Bottom of the lowest band, from local energies, in an orthorhombic lattice with space group Pmma

A particle in the infinite continuum has H = −∇² + V, where

V = 0.2 C₁ − 0.3 C₂ + 0.2 C₃
C₁ = cos y
C₂ = sin x sin z
C₃ = cos y cos z

The coordinates are the phases bᵢ·r of the cell's reciprocal basis, so ∇² = ∂x² + 1.5∂y² + 2∂z², with energies in units of ħ²b₁²/2m. Reciprocal vectors G = (h, j, l) have integer entries, and |G|² = h² + 1.5j² + 2l². Bound the least energy E₀, which is measured from V's mean.

Bounds are rounded outwards (lower ones down, upper ones up). Percentages come from the printed numbers.

Term by term V ≥ −(0.2×1 + 0.3×1 + 0.2×1) = −0.7, and subdividing the cell proves V ≥ v = −0.561. To improve on E₀ ≥ −0.561, write H = (∇ + ∇S)†·(∇ + ∇S) + ε, with S real and periodic. Here ε = V + ∇²S − |∇S|² is the local energy of exp(−S). The first term is nonnegative and annihilates exp(−S), so min ε ≤ E₀ ≤ max ε (Barta).

Build S from C₁, C₂ and C₃. Each symmetrized wave C below has −∇²C = tC, so its coefficient in ∇Cᵢ·∇Cⱼ is that in CᵢCⱼ times (tᵢ + tⱼ − t)/2.

wave | t | size at most
C₁ | 1.5 | 1
C₂ | 3 | 1
C₃ | 3.5 | 1
C₄ = cos z | 2 | 1
C₅ = cos 2x | 4 | 1
C₆ = sin x cos y sin z | 4.5 | 1
C₇ = cos 2y | 6 | 1
C₈ = cos 2y cos z | 8 | 1
C₉ = cos 2z | 8 | 1
C₁₀ = sin x cos y sin 2z | 10.5 | 1
C₁₁ = cos 2x cos 2z | 12 | 1
C₁₂ = cos 2y cos 2z | 14 | 1

C₁² = 1/2 + (1/2) C₇, so |∇C₁|² = 3/4 − (3/4) C₇
C₁C₂ = C₆, so ∇C₁·∇C₂ = 0
C₁C₃ = (1/2) C₄ + (1/2) C₈, so ∇C₁·∇C₃ = (3/4) C₄ − (3/4) C₈
C₂² = 1/4 − (1/4) C₅ − (1/4) C₉ + (1/4) C₁₁, so |∇C₂|² = 3/4 − (1/4) C₅ + (1/4) C₉ − (3/4) C₁₁
C₂C₃ = (1/2) C₁₀, so ∇C₂·∇C₃ = −C₁₀
C₃² = 1/4 + (1/4) C₇ + (1/4) C₉ + (1/4) C₁₂, so |∇C₃|² = 7/8 + (1/8) C₇ − (1/8) C₉ − (7/8) C₁₂

For S = s₁C₁ + s₂C₂ + s₃C₃, ε has mean −0.75 s₁² − 0.75 s₂² − 0.875 s₃², and its terms include C₁ times 0.2 − 1.5 s₁, C₂ times −0.3 − 3 s₂ and C₃ times 0.2 − 3.5 s₃.

The coefficients 2/15, −0.1 and 2/35 would make ∇²S cancel V. Tuned for a term-by-term estimate, S = 0.13 C₁ − 0.1 C₂ + 0.057 C₃ gives
ε = −0.023017875 + 0.005 C₁ + 0.0005 C₃ − 0.011115 C₄ + 0.0025 C₅ + 0.012268875 C₇ + 0.011115 C₈ − 0.002093875 C₉ − 0.0114 C₁₀ + 0.0075 C₁₁ + 0.002842875 C₁₂.
The waves add up to at most 0.06634 in size, so E₀ ≥ −0.0894.

Tuned for the true minimum, S = 0.12 C₁ − 0.096 C₂ + 0.059 C₃ gives
ε = −0.020757875 + 0.02 C₁ − 0.012 C₂ − 0.0065 C₃ − 0.01062 C₄ + 0.002304 C₅ + 0.010364875 C₇ + 0.01062 C₈ − 0.001868875 C₉ − 0.011328 C₁₀ + 0.006912 C₁₁ + 0.003045875 C₁₂.
At (π/2, π/2, 0), ε ≈ −0.0665, and subdivision proves −0.0681 ≤ ε ≤ 0.029 everywhere.

Since min ε is concave in S, it can be maximized numerically, and then proved by subdivision. The listed waves join S in order of their terms' sizes in the last ε above. The shortfall is measured from the upper end of −0.02363857 ≤ E₀ ≤ −0.02363856, which Ritz's method and a Schur complement give in 682 fully symmetric functions (the ground state is positive, so it has that symmetry).

waves in S | rounded coefficients of C₁, C₂, C₃ | E₀ ≥ | relative shortfall | time
C₁, C₂ and C₃ | 0.11, −0.096, 0.059 | −0.0667 | 182% | 77 ms
+ C₄, C₁₀ | 0.12, −0.098, 0.054 | −0.0489 | 107% | 0.1 s
+ C₇, C₈, C₁₁ | 0.13, −0.100, 0.056 | −0.0302 | 28% | 0.2 s
+ C₅, C₆, C₉, C₁₂ | 0.13, −0.100, 0.057 | −0.0259 | 9.6% | 0.3 s
+ 12 more from the previous row's ε | 0.13, −0.100, 0.057 | −0.02378 | 0.60% | 6.0 s
+ 24 more from the previous row's ε | 0.13, −0.100, 0.057 | −0.0236466 | 0.034% | 1.4 s

The dual of the first row minimizes the energy over densities subject only to the uncertainty relation ⟨−∇²⟩ ≥ (9/16) ⟨C₁⟩²/⟨3/4 − (3/4) C₇⟩ and those for other mixtures of C₁, C₂ and C₃. These means are uncertified:

mean of | relaxed density | ground state
C₁ | −0.30 | −0.13
C₂ | 0.13 | 0.05
C₃ | −0.13 | −0.03
−∇² | 0.057 | 0.024

Second-order perturbation theory gives −0.2²×(1/2)/1.5 − 0.3²×(1/4)/3 − 0.2²×(1/4)/3.5 ≈ −0.02369, which is provably too low, by about 0.22% of |E₀|.